Ising star of four spins with a mode that stretches one bond

With Pauli matrices X, Y, Z, and no cut-off on the quanta, whose energy is the unit,
H = h + a†a + gV(a + a†), g = 2,
h = X₁ + X₂ + X₃ + X₄ + 0.25(Z₁Z₂ + Z₁Z₃ + Z₁Z₄),
V = Z₁Z₂.
Enclose the lowest energy E.

Bounds are rounded outwards (lower ones down, upper ones up). Gaps come from the printed numbers.

h has the lowest level −4.047. With |A|² = A†A, dropping |a + gV|² leaves h − 4V² ≥ −8.048, where
V² = 1.
The bound ignores the commutators
C = [h, V] = −2i(Y₁Z₂ + Z₁Y₂),
D = [V, C] = −4(X₁ + X₂),
C†C = 8 + 8X₁X₂.

Eigenstates have ⟨[H, Va]⟩ = ⟨(C − V)a − gV²⟩ = 0. Adding cg times this and its adjoint turns the square into |a + g(1 − c)V − gcC|², and leaves h − g²[(1 + c²)V² − c(1 − c)D + c²C†C]. Its lowest level, a lower bound on E for any c, is at least −7.460 at c = 0.02, −7.200 at 0.03, −6.760 at 0.05, −7.631 at 0.1 and −9.648 at 0.15 (near the best of eleven values tried, 10 ms in all). For c = 0.05 the operator is
h − 4.01V² + 0.19D − 0.01C†C = −4.09 + 0.24(X₁ + X₂) + X₃ + X₄ − 0.08X₁X₂ + 0.25(Z₁Z₂ + Z₁Z₃ + Z₁Z₄).

The adiabatic bound works with the coordinate q = (a + a†)/2 instead. The zero-point energy of an oscillator of frequency κ gives a†a ≥ (1 − κ²)q² − (1 − κ)/2, and what is left can be minimized at each q. The lowest level of h + 4qV is concave in q, so it lies above its chords, and its slope is at most 4 in size. At q = −2.4, −2, …, 2.4 it is at least −11.617, −10.059, −8.52, −7.02, −5.609, −4.45, −4.048, −4.764, −6.035, −7.483, −8.998, −10.544, −12.107. With κ = 0.05 the worst piece is −2.814 − 3.865q + 0.9975q² − 0.475, at q ≈ 1.937, so E ≥ −7.033. A finer and wider grid gives −7.032 at κ = 0.05, and a coherent state at q = 1.9 gives E ≤ −6.544.

Ritz gives −4.788 with 1 quantum, −5.307 with 2, −6.042 with 4, −6.515 with 8 and −6.5627312 with 16. From below, E ≥ x if every 16×16 pivot Fₙ = h + n − x − (n + 1)g²VFₙ₊₁⁻¹V is positive, where a completed square shows Fₙ ≥ n/2 for large n. With that and Ritz at 37 quanta, E is in [−6.5627380, −6.5627379] (80 ms). Relative to the shift from h's level (≈ 2.52) the gaps are 59% (square), 7.8% (commutator) and 19% (adiabatic).

uncertified means | h | D | C†C
lowest level at c = 0 | −4.05 | 7.87 | 15.87
at c = 0.05 | −3.91 | 6.94 | 15.70
Ritz state, with ⟨a†a⟩ ≈ 3.7 | −2.81 | 2.02 | 15.63

As g varies, with the lower bounds on the left:
g | square | commutator (c) | adiabatic (κ) | E | coherent state
0.5 | −4.298 | −4.142 (0.15) | −4.180 (0.82) | [−4.104, −4.103] | −4.052
1 | −5.048 | −4.432 (0.15) | −4.527 (0.4) | [−4.319, −4.318] | −4.147
1.5 | −6.298 | −5.135 (0.1) | −5.438 (0.15) | [−5.027, −5.026] | −4.968
2 | −8.048 | −6.760 (0.05) | −7.032 (0.05) | [−6.563, −6.562] | −6.544
3 | −13.048 | −11.463 (0.03) | −11.916 (0.05) | [−11.421, −11.420] | −11.417
4 | −20.048 | −18.725 (0.02) | −18.872 (0) | [−18.373, −18.372] | −18.371